A sum of squares for six Majorana fermions with six couplings

The γᵢ are Hermitian, with γᵢγⱼ + γⱼγᵢ = 2δᵢⱼ, and act on 8 states, of both fermion parities. A string is a Hermitian product such as iγ₁γ₂, and squares to 1. Enclose the lowest eigenvalue E₀ of
  (a) H = −iγ₁γ₃ + iγ₂γ₃ + 3γ₁γ₂γ₃γ₅ + γ₁γ₂γ₃γ₆ − γ₁γ₂γ₄γ₆ − 3γ₂γ₃γ₄γ₅
  (b) H = −iγ₁γ₃ + iγ₂γ₃ − γ₁γ₂γ₃γ₅ + γ₁γ₂γ₃γ₆ + γ₁γ₂γ₄γ₆ − γ₂γ₃γ₄γ₅
  (c) H = −iγ₁γ₃ + iγ₂γ₃ − 4γ₁γ₂γ₃γ₅ − 3γ₁γ₂γ₃γ₆ − 4γ₁γ₂γ₄γ₆ + 2γ₂γ₃γ₄γ₅

Bounds are rounded outwards (lower ones down, upper ones up). Unless stated otherwise, percentages come from the rounded numbers as printed.

(a) Giving each term its own lowest eigenvalue, E₀ ≥ −10. The aim is to write the energy as a constant plus squares A†A, whose means cannot be negative. Take
  A₁ = 4 − 2iγ₁γ₃ + 2iγ₂γ₃ − 2γ₁γ₂γ₄γ₆ − γ₁γ₄γ₅γ₆
    A₁² = 29 − 16iγ₁γ₃ + 16iγ₂γ₃ − 16γ₁γ₂γ₄γ₆ − 8γ₁γ₄γ₅γ₆ − 4iγ₁γ₂γ₃γ₄γ₅γ₆
  A₂ = 3 − 5γ₂γ₃γ₄γ₅ + 3γ₁γ₄ + γ₁γ₄γ₅γ₆
    A₂†A₂ = 44 − 30γ₂γ₃γ₄γ₅ + 6γ₁γ₄γ₅γ₆ + 30γ₁γ₂γ₃γ₅ + 10γ₁γ₂γ₃γ₆
Let W = 5A₁² + 8A₂†A₂, and compare it with the energy term by term:
operator | coefficient in W | in 80H
iγ₁γ₃ | 5·(−16) = −80 | −80
iγ₂γ₃ | 5·16 = 80 | 80
γ₁γ₂γ₃γ₅ | 8·30 = 240 | 240
γ₁γ₂γ₃γ₆ | 8·10 = 80 | 80
γ₁γ₂γ₄γ₆ | 5·(−16) = −80 | −80
γ₂γ₃γ₄γ₅ | 8·(−30) = −240 | −240
γ₁γ₄γ₅γ₆ | 5·(−8) + 8·6 = 8 | 0
iγ₁γ₂γ₃γ₄γ₅γ₆ | 5·(−4) = −20 | 0
1 | 5·29 + 8·44 = 497 | 0
So 80H = W − 497 − 8γ₁γ₄γ₅γ₆ + 20iγ₁γ₂γ₃γ₄γ₅γ₆. As ⟨W⟩ ≥ 0 and no string's mean exceeds 1 in size, E₀ ≥ (−497 − 8 − 20)/80 = −105/16 = −6.5625.

For an upper bound, start from the state with iγ₂γ₃ = iγ₁γ₆ = −1, iγ₄γ₅ = 1. With c = cos θ and s = sin θ, U = exp(iθG/2) has U†PU = cP + i·sPG if P anticommutes with G. Apply U in turn for
  G = iγ₅γ₆, c₁ = 4/5, s₁ = −3/5
  G = γ₁γ₃γ₄γ₆, c₂ = 15/17, s₂ = −8/17
  G = iγ₁γ₂, c₃ = 24/25, s₃ = 7/25
Only products of the fixed strings have nonzero means in the starting state, so ⟨iγ₁γ₃⟩ = c₂s₃ = 21/85, ⟨iγ₂γ₃⟩ = −c₂c₃ = −72/85, ⟨γ₁γ₂γ₃γ₅⟩ = s₁ = −3/5, ⟨γ₁γ₂γ₃γ₆⟩ = −c₁c₂ = −12/17, ⟨γ₁γ₂γ₄γ₆⟩ = −s₂ = 8/17, ⟨γ₂γ₃γ₄γ₅⟩ = c₁c₃ = 96/125. This gives ⟨H⟩ = −21/85 − 72/85 + 3·(−3/5) − 12/17 − 8/17 − 3·(96/125) ≤ −6.3745.

Hence −6.5625 ≤ E₀ ≤ −6.3745, a gap of 2.9% of the trial energy's depth below the spectrum's mean (at 0). Numerically (uncertified) E₀ ≈ −6.4386, so the lower bound has 66% of the slack. Of the unrounded lower bound's slack in the ground state, in shares rounded to add up, the squares in turn hold 47%, 37%, and the leftover terms 16%.

(b) Term by term, E₀ ≥ −6. Take
  A₁ = 4γ₁γ₂γ₃γ₆ + γ₂γ₃γ₄γ₅ + 2γ₃γ₄ − 2iγ₁γ₆ − 2iγ₂γ₆
    A₁†A₁ = 29 − 8γ₁γ₄γ₅γ₆ + 16γ₁γ₂γ₄γ₆ + 16iγ₂γ₃ − 16iγ₁γ₃ − 4iγ₁γ₂γ₃γ₄γ₅γ₆
  A₂ = 2γ₂ + γ₁γ₃γ₅ − γ₃γ₄γ₅ − γ₁γ₃γ₆
    A₂†A₂ = 7 − 4γ₁γ₂γ₃γ₅ − 4γ₂γ₃γ₄γ₅ + 4γ₁γ₂γ₃γ₆ + 2γ₁γ₄γ₅γ₆
Let W = A₁†A₁ + 4A₂†A₂:
operator | in W | in 16H
iγ₁γ₃ | −16 | −16
iγ₂γ₃ | 16 | 16
γ₁γ₂γ₃γ₅ | 4·(−4) = −16 | −16
γ₁γ₂γ₃γ₆ | 4·4 = 16 | 16
γ₁γ₂γ₄γ₆ | 16 | 16
γ₂γ₃γ₄γ₅ | 4·(−4) = −16 | −16
γ₁γ₄γ₅γ₆ | −8 + 4·2 = 0 | 0
iγ₁γ₂γ₃γ₄γ₅γ₆ | −4 | 0
1 | 29 + 4·7 = 57 | 0
So 16H = W − 57 + 4iγ₁γ₂γ₃γ₄γ₅γ₆. Thus E₀ ≥ (−57 − 4)/16 = −61/16 = −3.8125.

For an upper bound, start from the state with iγ₂γ₃ = iγ₁γ₆ = −1, iγ₄γ₅ = 1. Apply U in turn for
  G = iγ₁γ₄, c₁ = 15/17, s₁ = −8/17
  G = iγ₁γ₂, c₂ = 15/17, s₂ = 8/17
  G = γ₁γ₃γ₄γ₆, c₃ = 15/17, s₃ = 8/17
Then ⟨iγ₁γ₃⟩ = s₂ = 8/17, ⟨iγ₂γ₃⟩ = −c₂c₃ = −225/289, ⟨γ₁γ₂γ₃γ₅⟩ = −s₁ = 8/17, ⟨γ₁γ₂γ₃γ₆⟩ = −c₁c₃ = −225/289, ⟨γ₁γ₂γ₄γ₆⟩ = −c₂s₃ = −120/289, ⟨γ₂γ₃γ₄γ₅⟩ = c₁c₂ = 225/289. This gives ⟨H⟩ = −8/17 − 225/289 − 8/17 − 225/289 − 120/289 − 225/289 = −1067/289 ≤ −3.6920.

Hence −3.8125 ≤ E₀ ≤ −3.6920, a gap of 3.3% of the trial energy's depth below the spectrum's mean (at 0). Numerically E₀ ≈ −3.7229, so the lower bound has 74% of the slack. The squares hold 23%, 77%, and the leftover terms 0%.

(c) Term by term, E₀ ≥ −15. Take
  A₁ = 9γ₁γ₂γ₃γ₅ + γ₁γ₄ + 2γ₃γ₄ − 2iγ₁γ₅ − 2iγ₂γ₅ − 2γ₁γ₄γ₅γ₆ − 6γ₃γ₄γ₅γ₆
    A₁†A₁ = 134 + 18γ₂γ₃γ₄γ₅ + 36γ₁γ₂γ₄γ₅ + 36iγ₂γ₃ − 36iγ₁γ₃ − 36γ₂γ₃γ₄γ₆ − 108γ₁γ₂γ₄γ₆ − 4iγ₄γ₅ − 4γ₁γ₃γ₅γ₆ + 8iγ₄γ₆
  A₂ = γ₁ + 9γ₃ + 2γ₄ − 8γ₁γ₂γ₅ − 3γ₂γ₄γ₅ − 6γ₁γ₂γ₆ − 2γ₂γ₄γ₆
    A₂†A₂ = 199 − 38γ₁γ₂γ₄γ₅ − 28γ₁γ₂γ₄γ₆ − 144γ₁γ₂γ₃γ₅ + 54γ₂γ₃γ₄γ₅ − 108γ₁γ₂γ₃γ₆ + 36γ₂γ₃γ₄γ₆ + 4γ₁γ₄γ₅γ₆
  A₃ = γ₁ + γ₃ + iγ₃γ₄γ₅ − iγ₁γ₄γ₆
    A₃² = 4 − 2iγ₄γ₆ + 2iγ₄γ₅ + 2γ₁γ₃γ₅γ₆
Let W = A₁†A₁ + A₂†A₂ + 2A₃²:
operator | in W | in 36H
iγ₁γ₃ | −36 | −36
iγ₂γ₃ | 36 | 36
γ₁γ₂γ₃γ₅ | −144 | −144
γ₁γ₂γ₃γ₆ | −108 | −108
γ₁γ₂γ₄γ₆ | −108 − 28 = −136 | −144
γ₂γ₃γ₄γ₅ | 18 + 54 = 72 | 72
γ₁γ₂γ₄γ₅ | 36 − 38 = −2 | 0
γ₂γ₃γ₄γ₆ | −36 + 36 = 0 | 0
iγ₄γ₅ | −4 + 2·2 = 0 | 0
γ₁γ₃γ₅γ₆ | −4 + 2·2 = 0 | 0
iγ₄γ₆ | 8 + 2·(−2) = 4 | 0
γ₁γ₄γ₅γ₆ | 4 | 0
1 | 134 + 199 + 2·4 = 341 | 0
So 36H = W − 341 − 8γ₁γ₂γ₄γ₆ + 2γ₁γ₂γ₄γ₅ − 4iγ₄γ₆ − 4γ₁γ₄γ₅γ₆. Thus E₀ ≥ (−341 − 8 − 2 − 4 − 4)/36 = −359/36 ≥ −9.9723.

For an upper bound, start from the uniform mixture with γ₁γ₂γ₃γ₅ = γ₁γ₂γ₄γ₆ = 1. Apply U in turn for
  G = iγ₅γ₆, c₁ = 12/13, s₁ = 5/13
  G = iγ₁γ₄, c₂ = 12/13, s₂ = −5/13
Then ⟨iγ₁γ₃⟩ = ⟨iγ₂γ₃⟩ = 0, ⟨γ₁γ₂γ₃γ₅⟩ = c₁c₂ = 144/169, ⟨γ₁γ₂γ₃γ₆⟩ = s₁c₂ = 60/169, ⟨γ₁γ₂γ₄γ₆⟩ = c₁ = 12/13, ⟨γ₂γ₃γ₄γ₅⟩ = c₁s₂ = −60/169. This gives ⟨H⟩ = −4·(144/169) − 3·(60/169) − 4·(12/13) + 2·(−60/169) = −1500/169 ≤ −8.8757.

Hence −9.9723 ≤ E₀ ≤ −8.8757, a gap of 12% of the trial energy's depth below the spectrum's mean (at 0). Numerically E₀ ≈ −9.6360, so the upper bound has 69% of the slack. The squares hold 16%, 23%, 11%, and the leftover terms 50%.